Anticommutation bounds for Ising bonds with mixed axes on a ring of 7 with second-neighbour bonds

With Pauli matrices X, Y, Z on 7 sites, H is the sum of
3XᵢXⱼ on i–j = 1–3, 1–6, 3–5, 4–5, 5–6, 6–7
ZᵢZⱼ on i–j = 1–2, 2–3, 2–4, 2–7, 4–6, 5–7
YᵢYⱼ on i–j = 1–7, 3–4
Bound its lowest eigenvalue E₀.

Bounds, including those on the stars' eigenvalues, are rounded outwards (lower ones down, upper ones up). Percentages come from the printed bounds.

The 14 terms alone give E₀ ≥ −6×3 − 8×1 = −26. If strings P anticommute in pairs, (Σ cP)² = Σ c². Split H into such groups, and add up their minima:
  3X₁X₃ + Z₁Z₂ + Y₁Y₇ ≥ −√11
  3X₁X₆ + Z₄Z₆ ≥ −√10
  3X₃X₅ + Z₂Z₃ + Y₃Y₄ ≥ −√11
  3X₄X₅ + Z₂Z₄ ≥ −√10
  3X₅X₆ + Z₅Z₇ ≥ −√10
  3X₆X₇ + Z₂Z₇ ≥ −√10
So E₀ ≥ −2×√11 − 4×√10 ≥ −19.283.

Halving some terms between two groups does better:
  3X₁X₃ + Z₂Z₃ + 0.5Y₃Y₄ ≥ −√10.25
  3X₁X₆ + Z₁Z₂ + 0.5Y₁Y₇ ≥ −√10.25
  3X₃X₅ + Z₅Z₇ ≥ −√10
  3X₄X₅ + Z₂Z₄ + 0.5Y₃Y₄ ≥ −√10.25
  3X₅X₆ + Z₄Z₆ ≥ −√10
  3X₆X₇ + Z₂Z₇ + 0.5Y₁Y₇ ≥ −√10.25
So E₀ ≥ −4×√10.25 − 2×√10 ≥ −19.131.

Or split H into stars, each with half of each of one site's bonds. Their lowest eigenvalues are at least −3.083 for {1,3}, −2 for {2}, −1.871 for {4,7} and −4.528 for {5,6}, so E₀ ≥ −20.964.

From above, take a stabilizer state with X₁X₃ = X₁X₆ = X₃X₅ = X₄X₅ = X₆X₇ = −1. Then X₅X₆ = X₁X₃·X₁X₆·X₃X₅ = −1. The other 8 terms average 0, as each anticommutes with one of these (Z₁Z₂ with X₁X₃, Z₂Z₃ with X₁X₃, Z₂Z₄ with X₄X₅, Z₂Z₇ with X₆X₇, Z₄Z₆ with X₁X₆, Z₅Z₇ with X₃X₅, Y₁Y₇ with X₁X₃, Y₃Y₄ with X₁X₃). So E₀ ≤ −6×3 = −18.

Diagonalization certifies −18.69336 ≤ E₀ ≤ −18.69335. Relative to that upper bound, the groups are 2.3% off, the stars 12% and the stabilizer state 3.7%. A moment bound minimizes ⟨H⟩ requiring only ⟨O†O⟩ ≥ 0, for O in the span of 1 and:
  the 21 single Paulis (30 moments after symmetry): no gain over −26
  the 14 terms, knowing only which anticommute (Lovász): E₀ ≥ −19.107, 2.2% off
  the terms, with their true products (42 moments): E₀ ≥ −19.107, 2.2% off
  + all strings on a site or bond (271 moments, 0.1 s): E₀ ≥ −18.757, 0.34% off
  + products of touching terms (300 moments, 0.2 s): E₀ ≥ −18.69338, <0.001% off
  + products of any two terms (417 moments, 0.5 s): E₀ ≥ −18.69336, <0.001% off

Uncertified means of each type of term:
term | Lovász | last relaxation | a ground state
XX | −0.942 | −0.962 | −0.962
ZZ | −0.315 | −0.195 | −0.195
YY | −0.131 | −0.109 | −0.109